Width of the first band of the optical superlattice 1.5 cos 2x + cos 4x + 2 cos 6x − 1.5 cos 8x

An atom on the infinite line has H = −d²/dx² + V with V = 1.5 cos 2x + cos 4x + 2 cos 6x − 1.5 cos 8x, of period π, in recoil units. Bound the width of band 1, counting the lowest as 1.

Bounds are rounded outwards (lower ones down, upper ones up). Percentages, and bounds on the width for this V, come from the printed numbers.

V is even, so by Floquet theory gap n lies between the levels aₙ and bₙ that grow out of cos nx and sin nx. Band 1 runs from a₀ to min(a₁, b₁), and bounding all three as below shows that these are a₀ and b₁. Subdividing the period proves V ≥ v = −4.01, against −6 from the amplitudes alone.

a₀ is the lowest level among 1, cos 2x, cos 4x, …, where
V × 1 = 1.5 cos 2x + cos 4x + 2 cos 6x − 1.5 cos 8x
V cos 2x = 0.75 + 0.5 cos 2x + 1.75 cos 4x − 0.25 cos 6x + cos 8x − 0.75 cos 10x
V cos 4x = 0.5 + 1.75 cos 2x − 0.75 cos 4x + 0.75 cos 6x + 0.5 cos 8x + cos 10x − 0.75 cos 12x
V cos 6x = 1 − 0.25 cos 2x + 0.75 cos 4x + 0.75 cos 8x + 0.5 cos 10x + cos 12x − 0.75 cos 14x
Twice the mean of f(H − E)g, for f and g up to cos 6x, is the matrix

  [−2E, 1.5, 1, 2]
  [1.5, 4.5 − E, 1.75, −0.25]
  [1, 1.75, 15.25 − E, 0.75]
  [2, −0.25, 0.75, 36 − E]

At E = −0.299 its pivots in Gaussian elimination (exact in sign) are 0.598, 1.04, 13.3 and −0.274. As one is negative, min–max gives a₀ < −0.299. On the omitted waves H − E ≥ q² + v − E, where q ≥ 8 is the wave number. So the Schur complement is at least the matrix minus Σ uuᵀ/(q² + v − E), with u each wave's column of couplings. For the lower bound take E = −0.328:

omitted | u | denominator
cos 8x | (−1.5, 1, 0.5, 0.75) | 64 − 4.01 + 0.328 = 60.318
cos 10x | (0, −0.75, 1, 0.5) | 100 − 4.01 + 0.328 = 96.318
cos 12x | (0, 0, −0.75, 1) | 144 − 4.01 + 0.328 = 140.318
cos 14x | (0, 0, 0, −0.75) | 196 − 4.01 + 0.328 = 192.318

The entries that change are
(1, 1): 0.656 − 2.25/60.318 ≈ 0.61870
(1, 2): 1.5 + 1.5/60.318 ≈ 1.52487
(1, 3): 1 + 0.75/60.318 ≈ 1.01243
(1, 4): 2 + 1.125/60.318 ≈ 2.01865
(2, 2): 4.828 − 1/60.318 − 0.5625/96.318 ≈ 4.80558
(2, 3): 1.75 − 0.5/60.318 + 0.75/96.318 ≈ 1.74950
(2, 4): −0.25 − 0.75/60.318 + 0.375/96.318 ≈ −0.25854
(3, 3): 15.578 − 0.25/60.318 − 1/96.318 − 0.5625/140.318 ≈ 15.55946
(3, 4): 0.75 − 0.375/60.318 − 0.5/96.318 + 0.75/140.318 ≈ 0.74394
(4, 4): 36.328 − 0.5625/60.318 − 0.25/96.318 − 1/140.318 − 0.5625/192.318 ≈ 36.30603

The pivots become 0.619, 1.05, 13.4 and 0.610. As none is negative, a₀ ≥ −0.328.

b₁ is the lowest level among sin x, sin 3x, sin 5x, …, where
V sin x = −0.75 sin x + 0.25 sin 3x − 0.5 sin 5x + 1.75 sin 7x − 0.75 sin 9x
V sin 3x = 0.25 sin x − sin 3x + 1.5 sin 5x + 0.5 sin 7x + sin 9x − 0.75 sin 11x
V sin 5x = −0.5 sin x + 1.5 sin 3x + 0.75 sin 7x + 0.5 sin 9x + sin 11x − 0.75 sin 13x
V sin 7x = 1.75 sin x + 0.5 sin 3x + 0.75 sin 5x + 0.75 sin 9x + 0.5 sin 11x + sin 13x − 0.75 sin 15x
Up to sin 7x the matrix is

  [0.25 − E, 0.25, −0.5, 1.75]
  [0.25, 8 − E, 1.5, 0.5]
  [−0.5, 1.5, 25 − E, 0.75]
  [1.75, 0.5, 0.75, 49 − E]

At E = 0.168 its pivots are 0.0820, 7.07, 20.5 and −0.703. As one is negative, b₁ < 0.168. For the lower bound take E = 0.158:

omitted | u | denominator
sin 9x | (−0.75, 1, 0.5, 0.75) | 81 − 4.01 − 0.158 = 76.832
sin 11x | (0, −0.75, 1, 0.5) | 121 − 4.01 − 0.158 = 116.832
sin 13x | (0, 0, −0.75, 1) | 169 − 4.01 − 0.158 = 164.832
sin 15x | (0, 0, 0, −0.75) | 225 − 4.01 − 0.158 = 220.832

The entries that change are
(1, 1): 0.092 − 0.5625/76.832 ≈ 0.0846788
(1, 2): 0.25 + 0.75/76.832 ≈ 0.2597616
(1, 3): −0.5 + 0.375/76.832 ≈ −0.4951192
(1, 4): 1.75 + 0.5625/76.832 ≈ 1.7573212
(2, 2): 7.842 − 1/76.832 − 0.5625/116.832 ≈ 7.8241700
(2, 3): 1.5 − 0.5/76.832 + 0.75/116.832 ≈ 1.4999118
(2, 4): 0.5 − 0.75/76.832 + 0.375/116.832 ≈ 0.4934482
(3, 3): 24.842 − 0.25/76.832 − 1/116.832 − 0.5625/164.832 ≈ 24.8267743
(3, 4): 0.75 − 0.375/76.832 − 0.5/116.832 + 0.75/164.832 ≈ 0.7453897
(4, 4): 48.842 − 0.5625/76.832 − 0.25/116.832 − 1/164.832 − 0.5625/220.832 ≈ 48.8239250

The pivots become 0.0847, 7.03, 20.6 and 0.594. As none is negative, b₁ ≥ 0.158.

So 0.457 ≤ b₁ − a₀ ≤ 0.496. With other numbers of waves in each sector:

waves | a₀ | b₁ | uncertainty/width | time
1 | [−1.2, 0.1] | [0.14, 0.26] | 293% | 3 ms
2 | [−0.336, −0.237] | [0.152, 0.242] | 39% | 3 ms
3 | [−0.333, −0.243] | [0.153, 0.230] | 34% | 2 ms
4 | [−0.328, −0.299] | [0.1587, 0.1672] | 7.7% | 2 ms
5 | [−0.32537, −0.32515] | [0.159185, 0.159219] | 0.052% | 2 ms
6 | [−0.325358, −0.325341] | [0.159185, 0.159207] | 0.0080% | 2 ms
7 | [−0.325358, −0.325343] | [0.1591857, 0.1591921] | 0.0044% | 2 ms
8 | [−0.3253572, −0.3253560] | [0.15918581, 0.15918603] | 0.00029% | 3 ms

The width therefore lies in [0.48454181, 0.48454323], about 48% of the free value 1 − 0.

A band's Wannier function is centred on x = 0 if its two edges have the same parity, and on π/2 otherwise (Kohn, Zak). Certified with up to 24 waves, and rounded outwards:

band | bottom | top | centre
1 | a₀ ≥ −0.33 | b₁ ≤ 0.16 | π/2
2 | a₁ ≥ 1.46 | b₂ ≤ 3.43 | π/2
3 | a₂ ≥ 4.40 | b₃ ≤ 7.86 | π/2

Changing one amplitude:

amplitude of cos 8x | width of band 1
1.5 | [0.511, 0.512]
0 | [0.498, 0.499]
−0.75 | [0.491, 0.492]
−1.5 | [0.484, 0.485]
−3 | [0.468, 0.469]
−4.5 | [0.452, 0.453]